Bounds from closed walks for the Hubbard model on a two-dimensional net with hexagons and two sites per cell at n = 1

Spin-½ electrons move on an infinite two-dimensional lattice with sites A and B in each cell. Each cell's bonds, with the far end's cell offset in brackets, are of two types:
  α: A–B, B–A(1,0), with t = 1
  β: A–A(1,1), with t = 0.5
Coordination numbers are 4 for A, and 2 for B.

  H = −Σ_bonds t T_ij + Σ_sites U d_i,

with T_ij = Σ_σ (c†_iσ c_jσ + h.c.), n_i = n_i↑ + n_i↓ and d_i = n_i↑ n_i↓. Here U = 12. There is n = 1 electron per site, and e is the ground-state energy per site. What do closed walks prove about e and ⟨d⟩?

Bounds are rounded outwards (lower ones down, upper ones up). Gaps come from the printed bounds, as does the percentage after “at least”, which is rounded down.

The Langer–Mattis bound. The lattice is bipartite, so averaging over particle–hole conjugation makes every ⟨n_iσ⟩ = ½. Then b_iσ = (2n_i,−σ − 1)c_iσ has {b, b†} = 1 and ⟨{c, b†}⟩ = 0, so c and b obey Pauli's principle as two orbitals would. Since d = (c†b + b†c)/4 + n_σ/2, H is quadratic in them apart from U/4 per site, and a level ε of the hopping matrix gives the block [[ε, 1.5], [1.5, 0]] for each spin. Filling the negative levels gives
  e ≥ 3 − avg √(ε² + 9),
where avg is the mean over that matrix's spectrum. The Fermi sea in a staggered magnetic field ±Δ has ⟨d_i⟩ = ¼ − m_i², m_i being its staggered shift of ⟨n_i↑⟩. With |U|m² ≥ 2Δm − Δ²/|U|,
  e ≤ 3 + Δ²/12 − avg √(ε² + Δ²).

At wave vector k the levels solve ε² + (cos(k₁ + k₂))ε − 2 − 2 cos k₁ = 0. Let w count the walks of j steps to each site, weighted by the product of their t. Then Σw², averaged over the start, is M_2j = avg ε^2j.
  From A, by j:
    1: 1 on B(−1,0), B; 0.5 on A(−1,−1), A(1,1). Σw² = 2.5.
    2: 2.5 on A; 1 on A(−1,0), A(1,0); 0.5 on B(−2,−1), B(−1,−1), B(0,1), B(1,1); 0.25 on A(−2,−2), A(2,2). Σw² = 9.375.
    3: 3.5 on B(−1,0), B; 2.375 on A(−1,−1), A(1,1); 1 on A(−2,−1), B(−2,0), A(0,−1), A(0,1), B(1,0), A(2,1); 0.25 on B(−3,−2), B(−2,−2), B(1,2), B(2,2); 0.125 on A(−3,−3), A(3,3). Σw² = 42.0625.
    4: 9.375 on A; 5.5 on A(−1,0), A(1,0); 3.375 on 4 sites; 1.75 on A(−2,−2), A(2,2); 1 on 6 sites; 0.75 on 4 sites; 0.125 on 4 sites; 0.0625 on A(−4,−4), A(4,4). Σw² = 26675/128.
    5: 14.875 on B(−1,0), B; 12.3125 on A(−1,−1), A(1,1); 7.5 on 4 sites; 6.5 on B(−2,0), B(1,0); 2.5 on 4 sites; 1.5 on 4 sites; 1.15625 on A(−3,−3), A(3,3); 1 on B(−3,0), B(2,0); 0.75 on 4 sites; 0.5 on 4 sites; 0.0625 on 4 sites; 0.03125 on A(−5,−5), A(5,5). Σw² ≈ 1097.2.
  From B, by j:
    1: 1 on A, A(1,0). Σw² = 2.
    2: 2 on B; 1 on B(−1,0), B(1,0); 0.5 on A(−1,−1), A(0,−1), A(1,1), A(2,1). Σw² = 7.
    3: 3.5 on A, A(1,0); 1 on B(−1,−1), A(−1,0), B(1,1), A(2,0); 0.5 on B(−2,−1), B(0,−1), B(0,1), B(2,1); 0.25 on A(−2,−2), A(−1,−2), A(2,2), A(3,2). Σw² = 29.75.
    4: 7 on B; 4.5 on B(−1,0), B(1,0); 3.375 on 4 sites; 1 on 6 sites; 0.5 on B(−2,−2), B(2,2); 0.25 on 4 sites; 0.125 on 4 sites. Σw² = 141.875.
    5: 14.875 on A, A(1,0); 6.75 on B(−1,−1), B(1,1); 6.5 on A(−1,0), A(2,0); 4.375 on 4 sites; 2.5 on 4 sites; 1 on 6 sites; 0.75 on 4 sites; 0.25 on B(−3,−3), B(3,3); 0.125 on 4 sites; 0.0625 on 4 sites. Σw² ≈ 728.17.
Carried on to j = 6, this gives M_2 = (2.5 + 2)/2 = 2.25, M_4 = (9.375 + 7)/2 = 8.1875, M_6 = (42.0625 + 29.75)/2 = 35.90625, M_8 = 44835/256, M_10 ≈ 912.67 and M_12 ≈ 4967.5. Numbers marked ≈ are rounded from exact fractions, which the later steps use.

In x = ε², the square root has negative even derivatives and positive odd ones. So Gauss's quadrature overestimates its mean, and Radau's, with an extra node at x = 0, underestimates it.
  One Gauss node, at M_2: e ≥ 3 − √(2.25 + 9) ≥ −0.3542.
  One Radau node, at M_4/M_2 = 131/36 with weight M_2²/M_4 = 81/131, and Δ = 5.8: 3 + 841/300 − (50/131) × 5.8 − (81/131)√(131/36 + 33.64) gives e ≤ −0.1856.
More nodes are zeros of the orthogonal polynomials P_(j+1) = εP_j − a_j P_(j−1), with a_j = 2.25, 25/18, 3521/1800, ≈1.6811, ≈1.5608, ≈1.6992. An equation with ≈ has rounded coefficients, and the nodes solve the exact one. Each sum is of weight × square root, and its bound is certified from unrounded values.
  Gauss, to M_6: 800x² − 4476x + 3521 = 0 at 0.94689 and 4.64811; 0.64792 × 3.15387 + 0.35208 × 3.69433 ≈ 3.34416, so e ≥ −0.3442.
  Radau, to M_8, Δ = 5.8: 56336x² − 409908x + 592581 = 0 at 1.989786 and 5.286343; 0.221976 × 5.800000 + 0.565105 × 5.969069 + 0.212919 × 6.239098 ≈ 5.989034, so e ≤ −0.1857.
  Gauss, to M_10: x³ − 8.8369x² + 19.251x − 6.8694 ≈ 0 at 0.44203, 2.75590 and 5.63898; 0.40245 × 3.07279 + 0.45003 × 3.42869 + 0.14752 × 3.82609 ≈ 3.34408, so e ≥ −0.3441.
  Radau, to M_12, Δ = 5.8: x³ − 10.536x² + 31.615x − 24.743 ≈ 0 at 1.223754, 3.447433 and 5.864962; 0.160350 × 5.800000 + 0.408074 × 5.904554 + 0.322875 × 6.089945 + 0.108701 × 6.285297 ≈ 5.989034, so e ≤ −0.1857.
Walks of 16, 24 or 32 steps give −0.3441 ≤ e ≤ −0.1857, in <0.1 s. By Radau's rule the lower formula is at most −0.3440.

Anderson's bound instead spreads one cell of H − μN over equivalent terms of an operator h on the sites A00 A01 B01 A11 B11 A22, numbered from 1, and takes its lowest level over all particle numbers. Sites are named by position, so B10 is site B of cell (1,0). The best weights, at μ = 6, round to
  h = −0.45 T_23 − T_34 − 0.55 T_45 − 0.5(T_14 + T_46)/2 + 0.02(d_1 + d_6)/2 + 0.17 d_2 + 11.81 d_4 + 11.02 d_3 + 0.98 d_5 − 0.01(n_1 + n_6)/2 − 0.09 n_2 − 5.9 n_4 − 5.51 n_3 − 0.49 n_5.
With 0, 1, 2, … electrons the lowest levels are about 0.00, −6.78, −11.87, −12.38, −12.530, −12.544, −12.549, −12.544, −12.530, −12.39, −11.88, −6.78, 0.00. The proved minimum gives e ≥ [−12.5491 + 6 × 2]/2 ≥ −0.2746.
Below, U varies, and the best bounds' gap is relative to |upper bound|.
U | Langer–Mattis | cluster | upper bound | gap
3 | −0.8386 | −0.8733 | −0.6537 | 28%
6 | −0.5815 | −0.5388 | −0.3610 | 49%
12 | −0.3441 | −0.2746 | −0.1857 | 48%
24 | −0.1831 | −0.1349 | −0.0935 | 44%
48 | −0.0932 | −0.0667 | −0.0468 | 43%
The cluster is better at U = 6, 12, 24 and 48. At large U the two formulas tend to −4.5/|U| and −2.25/|U|.

At U = 12, a matrix-product state of bond dimension 120 on independent strips improves the upper bound to −0.2317, so at least 29% of the gap between the two 32-step bounds lies on the upper side. Thus −0.2746 ≤ e ≤ −0.2317. The lower bound comes from the cluster, as worked above. Since e is concave in U with slope ⟨d⟩, the chord to U = 24 gives ⟨d⟩ ≥ (−0.1349 + 0.2317)/12 ≥ 0.008, and that to U = 6 gives ⟨d⟩ ≤ (−0.2317 + 0.5388)/6 ≤ 0.052. Uncertified, the lower formula's slope is 0.024, and the best trial state has 0.018.